Confining the equilibrium size of ¹Ag in two electrons on charges 1, 1/2, 1 and 1/2 (60° rhombus)

Two electrons move in the continuum around fixed point charges: X(1), X(2), X(3) and X(4) go round a rhombus of side R, whose angle at X(1) is 60°. In atomic units Ĥ = h₁ + h₂ + 1/r₁₂ + C/R, with h = −∇²/2 − 1/r_X(1) − (1/2)/r_X(2) − 1/r_X(3) − (1/2)/r_X(4). Here C/R is the centres' exact repulsion, so C is (1/4)/1 + 4·(1/2)/1 + 1/1.732 ≈ 2.827. The point group is D2h, with X(1) at (0.87, 0, 0)R, X(2) at (0, 0.50, 0)R, X(3) at (−0.87, 0, 0)R and X(4) at (0, −0.50, 0)R. E(R) is the lowest level in ¹Ag (totally symmetric). Where is its minimum, with the shape held fixed?

Bounds are rounded outwards (lower ones down, upper ones up), C is rounded down in the bound for small R, and each chord's constant term comes from its rounded slope. Gaps and percentages come from the printed numbers, and the gaps are rounded up.

At each size, h is replaced by certified lower bounds on its levels, and 1/r₁₂ by the smaller (Q r₁₂ Q)⁻¹ on a set Q of orbital pairs. That is Bazley's lower bound on E, and it also gives a ρ below the next level. A normalized ψ of K correlated Gaussians gives the upper bound λ, with residual r = (Ĥ − λ)ψ. For a shift c that makes Ĥ + c positive, (Ĥ − E)(Ĥ − ρ)/(Ĥ + c) ≥ 0. This weighted form of Temple's inequality puts E within the gap μ(ρ + c)/(ρ − λ) of λ, for a certified μ ≥ ⟨r|(Ĥ + c)⁻¹|r⟩, rounded up far enough to cover the rounding of λ. An uncertified scan with a small basis locates the well and guides the choice of sizes. At R = 1.82, where ρ = −0.412 and c = 3.147:

K | λ | weighted gap
8 | −1.0086 | 0.00886·2.735/0.5966 ≤ 0.0407
16 | −1.01178 | 0.00193·2.735/0.59978 ≤ 0.00881
32 | −1.01243 | 0.000298·2.735/0.60043 ≤ 0.00136
64 | −1.012530 | 2.97×10⁻⁵·2.735/0.600530 ≤ 0.000136
128 | −1.0125404 | 2.78×10⁻⁶·2.735/0.6005404 ≤ 0.0000127
256 | −1.01254128 | 3.71×10⁻⁷·2.735/0.60054128 ≤ 0.00000169

The well's lowest upper bound is U = −1.01254128, at R = 1.82. Other sizes, each with its own c, can do with fewer Gaussians where they lie well above that:

R | Bazley | ρ | K | λ | weighted gap | best lower bound L | seconds
0.5 | 0.6191 | 2.123 | 8 | 0.6773 | 0.00904·6.469/1.4457 ≤ 0.0405 | 0.6368 | 7.8
1.15 | −0.9265 | 0.025 | 16 | −0.89909 | 0.00161·3.467/0.92409 ≤ 0.00605 | −0.90514 | 9.1
1.6 | −1.0230 | −0.296 | 64 | −1.006225 | 3.05×10⁻⁵·2.837/0.710225 ≤ 0.000122 | −1.006347 | 17
1.745 | −1.0261 | −0.367 | 128 | −1.0119977 | 2.72×10⁻⁶·2.713/0.6449977 ≤ 0.0000115 | −1.0120092 | 41
1.792 | −1.0257 | −0.396 | 256 | −1.01249399 | 4.64×10⁻⁷·2.727/0.61649399 ≤ 0.00000206 | −1.01249605 | 140
1.805 | −1.0255 | −0.403 | 256 | −1.01253743 | 3.76×10⁻⁷·2.731/0.60953743 ≤ 0.00000169 | −1.01253912 | 150
1.82 | −1.0255 | −0.412 | 256 | −1.01254128 | 3.71×10⁻⁷·2.735/0.60054128 ≤ 0.00000169 | −1.01254297 | 160
1.823 | −1.0252 | −0.414 | 256 | −1.01253632 | 3.69×10⁻⁷·2.736/0.59853632 ≤ 0.00000169 | −1.01253801 | 140
1.838 | −1.0252 | −0.422 | 256 | −1.01248387 | 4.21×10⁻⁷·2.74/0.59048387 ≤ 0.00000196 | −1.01248583 | 130
1.89 | −1.0239 | −0.450 | 128 | −1.0119728 | 3.10×10⁻⁶·2.555/0.5619728 ≤ 0.0000141 | −1.0119869 | 34
2.05 | −1.0189 | −0.520 | 64 | −1.007948 | 3.10×10⁻⁵·2.461/0.487948 ≤ 0.000157 | −1.008105 | 12
2.5 | −0.9949 | −0.645 | 32 | −0.98843 | 0.000309·2.325/0.34343 ≤ 0.00210 | −0.99053 | 8.5
3.5 | −0.9618 | −0.725 | 8 | −0.9559 | 0.00581·2.388/0.2309 ≤ 0.0601 | −0.9618 | 6.3
3.9 | −0.9574 | −0.727 | 8 | −0.9536 | 0.00399·2.429/0.2266 ≤ 0.0428 | −0.9574 | 5.7
4.2 | −0.9560 | −0.724 | 64 | −0.9551443 | 8.29×10⁻⁶·2.463/0.2311443 ≤ 0.0000884 | −0.9552327 | 13
4.5 | −0.9564 | −0.720 | 8 | −0.9540 | 0.00268·2.492/0.2340 ≤ 0.0286 | −0.9564 | 6.1
5.2 | −0.9592 | −0.712 | 8 | −0.9569 | 0.00158·2.585/0.2449 ≤ 0.0167 | −0.9592 | 6.0
6.4 | −0.9642 | −0.699 | 8 | −0.96277 | 0.000852·2.68/0.26377 ≤ 0.00866 | −0.9642 | 6.6
7.5 | −0.9690 | −0.689 | 8 | −0.96749 | 0.000726·2.775/0.27849 ≤ 0.00724 | −0.9690 | 6.8

Scaling lengths by R turns R²Ĥ into a kinetic energy plus R times a fixed potential, so R²E is concave and lies above its chords. Between sizes a and b, R²(E − U) is therefore at least its own chord less |U|(R − a)(b − R). Give each size with L > U the reach w = R√((L − U)/|U|), rounded down. By Cauchy–Schwarz, E stays above U between two sizes whose reaches add up to more than the step between them:

R | L − U | w | w + next w, against the step
0.5 | 1.64934128 | 0.638 | 1.012 > 0.65
1.15 | 0.10740128 | 0.374 | 0.499 > 0.45
1.6 | 0.00619428 | 0.125 | 0.165 > 0.145
1.745 | 0.00053208 | 0.04 | 0.0519 > 0.047
1.792 | 0.00004523 | 0.0119 | 0.01453 > 0.013
1.805 | 0.00000216 | 0.00263 | —
1.82 | −0.00000169 | no reach | —
1.823 | 0.00000327 | 0.00327 | 0.01687 > 0.015
1.838 | 0.00005545 | 0.0136 | 0.0578 > 0.052
1.89 | 0.00055438 | 0.0442 | 0.1792 > 0.16
2.05 | 0.00443628 | 0.135 | 0.503 > 0.45
2.5 | 0.02201128 | 0.368 | 1.151 > 1
3.5 | 0.05074128 | 0.783 | 1.693 > 0.4
3.9 | 0.05514128 | 0.91 | 1.909 > 0.3
4.2 | 0.05730858 | 0.999 | 2.049 > 0.3
4.5 | 0.05614128 | 1.05 | 2.24 > 0.7
5.2 | 0.05334128 | 1.19 | 2.58 > 1.2
6.4 | 0.04834128 | 1.39 | 2.94 > 1.1
7.5 | 0.04354128 | 1.55 | —

For small R, uniting the centres and dropping the electrons' repulsion (1s², charge 3) gives E ≥ −9 + 2.8273/R, which is at least 0.42 up to R = 0.3. Its reach there is 0.356, and 0.994 > 0.2 joins it to R = 0.5. Over R ≤ 7.5, then, E is lowest between R = 1.805 and 1.823 (±0.50%), which proves a local minimum. The chords there, rounded down to R²E ≥ 3.32782685 − 3.67130450R and 3.34947570 − 3.68319947R, keep E above −1.0125585 and −1.0125430, so that minimum is in [−1.0125585, −1.01254128]. E is at least −0.9552327 at R = 4.2 and down to −0.96749 or less at 7.5, so a barrier separates the well from the latter size. Scaling a trial function of kinetic energy T from its own size a gives E(R) ≤ T(a/R)² + (λ − T)(a/R). That is weakest between R = 2.5 and 3.5, where T = 0.8758 and 0.9194, and keeps E below −0.940 all the way. So the barrier is between 0.05730858 and 0.0725585 high. The minimum is between 0.01254128 and 0.0125585 below separated centres with one 1s electron on a charge 1 and one 1s electron on another charge 1 (−1/2 − 1/2 = −1), a depth known to ±0.069%. Other ways of breaking up, or of changing shape, may lie lower. Bazley's bounds alone first exceed U at R = 1.15 and 2.5, going outwards.